Onsager's lower bound for Te⁶⁺

Te⁶⁺ (palladium-like tellurium) has 46 electrons and a fixed nucleus, with H = Σᵢ(−½∇ᵢ² − 52/rᵢ) + W (continuum, nonrelativistic, atomic units), where W sums 1/rᵢⱼ over 1035 pairs. Bound its lowest energy E by replacing W with a one-electron potential.

Bounds are rounded outwards (lower ones down, upper ones up). Gaps and percentages come from the printed numbers.

The Hartree–Fock determinant [Kr] 4d¹⁰ ¹S gives E ≤ −6604. Its repulsion, 2358, is a spherical Hartree energy of 2525 less X = 167 for exchange and self-interaction. Dropping W leaves hydrogenic shells with 2, 8, 18 and 18 electrons, so E ≥ −52²(2/2 + 8/8 + 18/18 + 18/32) = −9633.

Smear each electron into a unit cloud ∝ exp(−|x − xᵢ|²/s²). By Newton's theorem two clouds repel by at most 1/rᵢⱼ, and the 46 clouds minus any screening charge σ have positive Coulomb energy, a square that we drop. If σ is a sum of Gaussians with charges q and radii a,

W ≥ Σᵢu(rᵢ) − D,  u(r) = Σq erf(r/√(a² + s²))/r − 1/(√(2π)s),  D = ΣΣqq′/√(π(a² + a′²)).

The electrons are now independent, so E is at least the sum of the 46 lowest levels of −½∇² − 52/r + u, less D. One Gaussian, with q = 36.2, a = 0.24 and s = 0.079, makes u = 36.2 erf(r/√0.063841)/r − 1/(0.079√(2π)) and D = 36.2²/(0.24√(2π)) ≤ 2178.30. Sturm counts bound the levels from below, per electron: 1s² −1196.32, 2s² −193.48, 2p⁶ −190.22, 3s² −42.66, 3p⁶ −38.74, 3d¹⁰ −29.64, 4s² −19.91, 4p⁶ −18.54, 4d¹⁰ −15.88, so E ≥ −4844.94 − 2178.30 ≥ −7024.

Mean radii run from 0.029 to 0.94, so let each electron take, at each r, the allowed s that makes u largest. Each row refits the parameters (the first four rows start from the later ones), and its gap is measured from −6604.

Gaussians in σ | total charge | allowed widths | E ≥ | gap | gap/X | seconds
1 | 36.2 | 0.079 | −7024 | 420 | 2.51 | 0.4
4 | 46 | 0.068 | −6912 | 308 | 1.84 | 0.4
4 | 45.8 | 0.04, 0.13 | −6815 | 211 | 1.26 | 0.6
4 | 45.98 | 0.035, 0.083, 0.23 | −6787 | 183 | 1.10 | 0.6
1 | 35.2 | all | −6932 | 328 | 1.96 | 0.6
2 | 43.2 | all | −6784 | 180 | 1.08 | 0.4
3 | 45.6 | all | −6764 | 160 | 0.958 | 1
4 | 45.7 | all | −6762 | 158 | 0.946 | 2

Of the first row's gap, more Gaussians alone remove 27%, free widths alone 22%, and both 62%.

With the single width 0.068, (q, a) = (1.2, 0.067), (6, 0.098), (17.8, 0.23), (21, 0.75) gives D ≤ 2353.75 and, per electron, the lower bounds 1s² −1174.20, 2s² −183.92, 2p⁶ −177.76, 3s² −41.13, 3p⁶ −37.17, 3d¹⁰ −28.19, 4s² −13.15, 4p⁶ −11.74, 4d¹⁰ −9.14, so E ≥ −4558.12 − 2353.75 ≥ −6912.

The last row's (q, a) = (1.8, 0.029), (6.4, 0.086), (16.9, 0.24), (20.6, 0.72) gives D ≤ 2489.24 (the unrounded sum of self-energies near 44.6, 190, 475, 235 and cross terms near 143, 142, 58.1, 479, 205, 518). At a few radii, with one term for each Gaussian and the smeared electron's self-energy last, adding the terms as rounded:

r | best s | u(r) | screened charge 52 − ru
0.02 | 0.021 | 51 + 80 + 79 + 32 − 19 = 223 | 47.5
0.05 | 0.030 | 32.8 + 72.0 + 77.7 + 32.2 − 13.3 = 201.4 | 41.9
0.1 | 0.045 | 17.9 + 54.7 + 73.9 + 32.0 − 8.9 = 169.6 | 35.0
0.2 | 0.075 | 9.0 + 31.6 + 62.5 + 31.3 − 5.3 = 129.1 | 26.2
0.5 | 0.17 | 3.60 + 12.80 + 33.25 + 27.23 − 2.35 = 74.53 | 14.7
1 | 0.34 | 1.80 + 6.40 + 16.89 + 19.04 − 1.17 = 42.96 | 9.0
2 | 0.81 | 0.90 + 3.20 + 8.44 + 10.21 − 0.49 = 22.26 | 7.5

Its lowest levels, beside those of the bare nucleus:

subshell | electrons | −52²/2n² | level ≥ | running sum
1s | 2 | −1352 | −1135.24 | −2270.48
2s | 2 | −338 | −175.16 | −2620.80
2p | 6 | −338 | −165.54 | −3614.04
3s | 2 | −150 | −38.15 | −3690.34
3p | 6 | −150 | −33.98 | −3894.22
3d | 10 | −150 | −26.04 | −4154.62
4s | 2 | −84.5 | −9.30 | −4173.22
4p | 6 | −84.5 | −7.81 | −4220.08
4d | 10 | −84.5 | −5.19 | −4271.98

So E ≥ −4271.98 − 2489.24 ≥ −6762, and the gap of 158 is 2.4% of the upper bound's size and 6.7% of the repulsion. Deleting each Gaussian in turn, without refitting, costs 45, 259, 642 and 268.

Evaluating each step in the determinant splits the gap (uncertified):

source | first row | last row
smearing | 178 | 68
square: clouds about their mean | 128 | 87
square: that mean minus σ | 99 | 1
the rest: orbital relaxation, mesh and rounding | 15 | 2

The hole energy, u minus the potential of σ, stands in for exchange. Per electron:

orbital | ⟨r⟩ | s there | exchange | hole energy | ratio
1s | 0.029 | 0.023 | −18.0 | −27.3 | 1.5
2s | 0.13 | 0.054 | −7.07 | −12.4 | 1.8
2p | 0.11 | 0.048 | −6.97 | −13.8 | 2.0
3s | 0.33 | 0.11 | −3.31 | −5.98 | 1.8
3p | 0.33 | 0.11 | −3.16 | −6.21 | 2.0
3d | 0.30 | 0.10 | −2.93 | −6.41 | 2.2
4s | 0.79 | 0.27 | −1.43 | −2.66 | 1.9
4p | 0.83 | 0.28 | −1.29 | −2.57 | 2.0
4d | 0.94 | 0.32 | −0.975 | −2.27 | 2.3

Summed over the determinant's electrons, hole energies overshoot exchange by 19, 52, 58 and 23 in shells n = 1, 2, 3 and 4. The gap is 34 times the 4d orbital's binding energy, 4.64, far too coarse for ionization energies.